Order of two Bloch levels at Γ in a body-centred tetragonal lattice with space group I4₁/amd

A particle in the infinite continuum has H = −∇² + V, with

V = 0.5 C₁ + 0.3 C₂
C₁ = cos x cos 3z + sin y sin 3z
C₂ = cos 4z

The coordinates are the phases bᵢ·r of the conventional cell's reciprocal basis, so ∇² = ∂x² + ∂y² + 0.25∂z², with energies in units of ħ²b₁²/2m. Reciprocal vectors G = (h, j, l) have integer entries with h + j + l even, and |G|² = h² + j² + 0.25l².

At Bloch vector k = (0, 0, 0), sector A is even under (x, y, z) → (−x, y, z), and odd under (−y + π/2, −x + 3π/2, z + π/2) and (−y + π/2, −x + π/2, −z + 3π/2). Sector B is even under (−x, y, z) and (y + π/2, x + 3π/2, −z + π/2), and odd under (−y + π/2, −x + 3π/2, z + π/2). Bound their lowest levels, E_A and E_B, and Δ = E_B − E_A.

Bounds are rounded outwards (lower ones down, upper ones up). Percentages, and bounds on Δ for this V, come from the printed numbers.

Term by term V ≥ −(0.5×2 + 0.3×1) = −1.3, and subdividing the cell proves V ≥ v = −1.01.

Sector A has symmetrized waves of kinetic energy 1, 1.25, 3.25, …, of which eight are needed.

function | kinetic energy t | mean square
f₁ = cos 2z | 1 | 1/2
f₂ = cos x cos z + sin y sin z | 1.25 | 1/2
f₃ = cos x cos 3z − sin y sin 3z | 3.25 | 1/2
f₄ = cos 2x cos 2z − cos 2y cos 2z | 5 | 1/2
f₅ = cos x sin y sin 4z | 6 | 1/8
f₆ = cos x cos 5z + sin y sin 5z | 7.25 | 1/2
f₇ = cos 2x cos 4z + cos 2y cos 4z | 8 | 1/2
f₈ = cos 6z | 9 | 1/2

C₁f₁ = (1/2) f₂ + (1/2) f₆
C₂f₁ = (1/2) f₁ + (1/2) f₈
Vf₁ = 0.15 f₁ + 0.25 f₂ + 0.25 f₆ + 0.15 f₈
C₁f₂ = (1/2) f₁ + (1/4) f₄ + f₅ + (1/4) f₇
C₂f₂ = (1/2) f₃ + (1/2) f₆
Vf₂ = 0.25 f₁ + 0.15 f₃ + 0.125 f₄ + 0.5 f₅ + 0.15 f₆ + 0.125 f₇

So f₁ has energy θ = 1 + 0.15 = 1.15, and squared couplings (after normalization) w₂ = 0.25² = 0.0625, w₆ = 0.25² = 0.0625 and w₈ = 0.15² = 0.0225. Orthogonal to f₁ and f₂, H ≥ t + v ≥ 3.25 − 1.01 = 2.24. So E = 0.924 is a lower bound if the Schur complement of H − E on f₁ and f₂ is nonnegative. Each other function lowers that by at most the product of its couplings over t + v − E, which leaves 1/2 × [[a, b], [b, c]], with
a = 0.226 − 0.0625/5.316 − 0.0225/7.066 ≥ 0.211
c = 0.326 − 0.0225/1.316 − 0.015625/3.066 − 0.0625/4.066 − 0.0225/5.316 − 0.015625/6.066 ≥ 0.2816
|b| = |0.25 − 0.0375/5.316| ≤ 0.243
As a > 0 and ac ≥ b², E_A ≥ 0.924. From above, f₁ + u f₂ has energy (1.15 + 0.5 u + 1.25 u²)/(1 + u²), and u = −0.82 gives E_A ≤ 0.946.

Sector B starts at t = 1, 1.25, 2, …, of which eight are needed.

function | t | mean square
g₁ = sin 2z | 1 | 1/2
g₂ = cos x sin z − sin y cos z | 1.25 | 1/2
g₃ = cos x sin 3z + sin y cos 3z | 3.25 | 1/2
g₄ = cos 2x sin 2z − cos 2y sin 2z | 5 | 1/2
g₅ = cos x sin y cos 4z | 6 | 1/8
g₆ = cos x sin 5z − sin y cos 5z | 7.25 | 1/2
g₇ = cos 2x sin 4z + cos 2y sin 4z | 8 | 1/2
g₈ = sin 6z | 9 | 1/2

C₁g₁ = −(1/2) g₂ + (1/2) g₆
C₂g₁ = −(1/2) g₁ + (1/2) g₈
Vg₁ = −0.15 g₁ − 0.25 g₂ + 0.25 g₆ + 0.15 g₈
C₁g₂ = −(1/2) g₁ − (1/4) g₄ − g₅ + (1/4) g₇
C₂g₂ = −(1/2) g₃ + (1/2) g₆
Vg₂ = −0.25 g₁ − 0.15 g₃ − 0.125 g₄ − 0.5 g₅ + 0.15 g₆ + 0.125 g₇

Here θ = 1 − 0.15 = 0.85, and w₂ = 0.25² = 0.0625, w₆ = 0.25² = 0.0625 and w₈ = 0.15² = 0.0225. Keeping g₁ and g₂, with E = 0.704 below 2 − 1.01:
a = 0.146 − 0.0625/5.536 − 0.0225/7.286 ≥ 0.1316
c = 0.546 − 0.0225/1.536 − 0.015625/3.286 − 0.0625/4.286 − 0.0225/5.536 − 0.015625/6.286 ≥ 0.5054
|b| = |−0.25 − 0.0375/5.536| ≤ 0.2568
As a > 0 and ac ≥ b², E_B ≥ 0.704. From above, g₁ + u g₂ has energy (0.85 − 0.5 u + 1.25 u²)/(1 + u²), and u = 0.48 gives E_B ≤ 0.730.

So far −0.242 ≤ Δ ≤ −0.194, which already puts B lower. Now let P project on a sector's n functions of least kinetic energy, listed above or not. Ritz's upper bound ignores the rest. Schur's lower bound keeps the couplings to them, but lowers V to −1.01 among them. Aronszajn's lowers W = V + 1.01 ≥ 0 to WP(PWP)⁻¹PW, and also bounds the second level, which Temple's inequality needs.

sector | n | Ritz (upper) | Schur | Aronszajn | Temple | (upper − best lower)/splitting | time
A | 1 | 1.15 | 0.17 | 0.22 | −1.72 | 421% | 5 ms
A | 3 | 0.942 | 0.927 | 0.927 | 0.807 | 6.8% | 5 ms
A | 7 | 0.9344 | 0.9293 | 0.9294 | 0.8705 | 2.3% | 5 ms
A | 16 | 0.930057 | 0.930043 | 0.930043 | 0.929687 | 0.0063% | 6 ms
A | 37 | 0.93004417 | 0.93004392 | 0.93004392 | 0.93003300 | 0.00011% | 7 ms
B | 1 | 0.85 | 0.14 | 0.21 | −0.94 | 290% | 4 ms
B | 3 | 0.730 | 0.704 | 0.706 | 0.522 | 11% | 4 ms
B | 7 | 0.725 | 0.706 | 0.706 | 0.548 | 8.6% | 4 ms
B | 17 | 0.709031 | 0.708996 | 0.708996 | 0.708194 | 0.016% | 4 ms
B | 38 | 0.70899849 | 0.70899815 | 0.70899815 | 0.70898616 | 0.00015% | 6 ms

Hence −0.22104602 ≤ Δ ≤ −0.22104543, and B is lower. Among all the levels at this k (uncertified), E_A is band 3 and E_B is band 2.

First-order perturbation theory gives Δ = −0.3. Second order gives 1.15 − 0.0625/0.25 − 0.0625/6.25 − 0.0225/8 ≈ 0.887 for A, which is provably too low, by about 19% of |Δ|. For B it gives 0.85 − 0.0625/0.25 − 0.0625/6.25 − 0.0225/8 ≈ 0.587, which is provably too low, by about 55% of |Δ|.

With λV in place of V, second order predicts Δ ≈ −0.3 λ.

λ | predicted | certified Δ
−1 | 0.300 | [0.220, 0.221]
0.25 | −0.0750 | [−0.0713, −0.0712]
0.5 | −0.150 | [−0.129, −0.128]
1 | −0.300 | [−0.222, −0.221]
2 | −0.600 | [−0.392, −0.391]
4 | −1.20 | [−0.762, −0.761]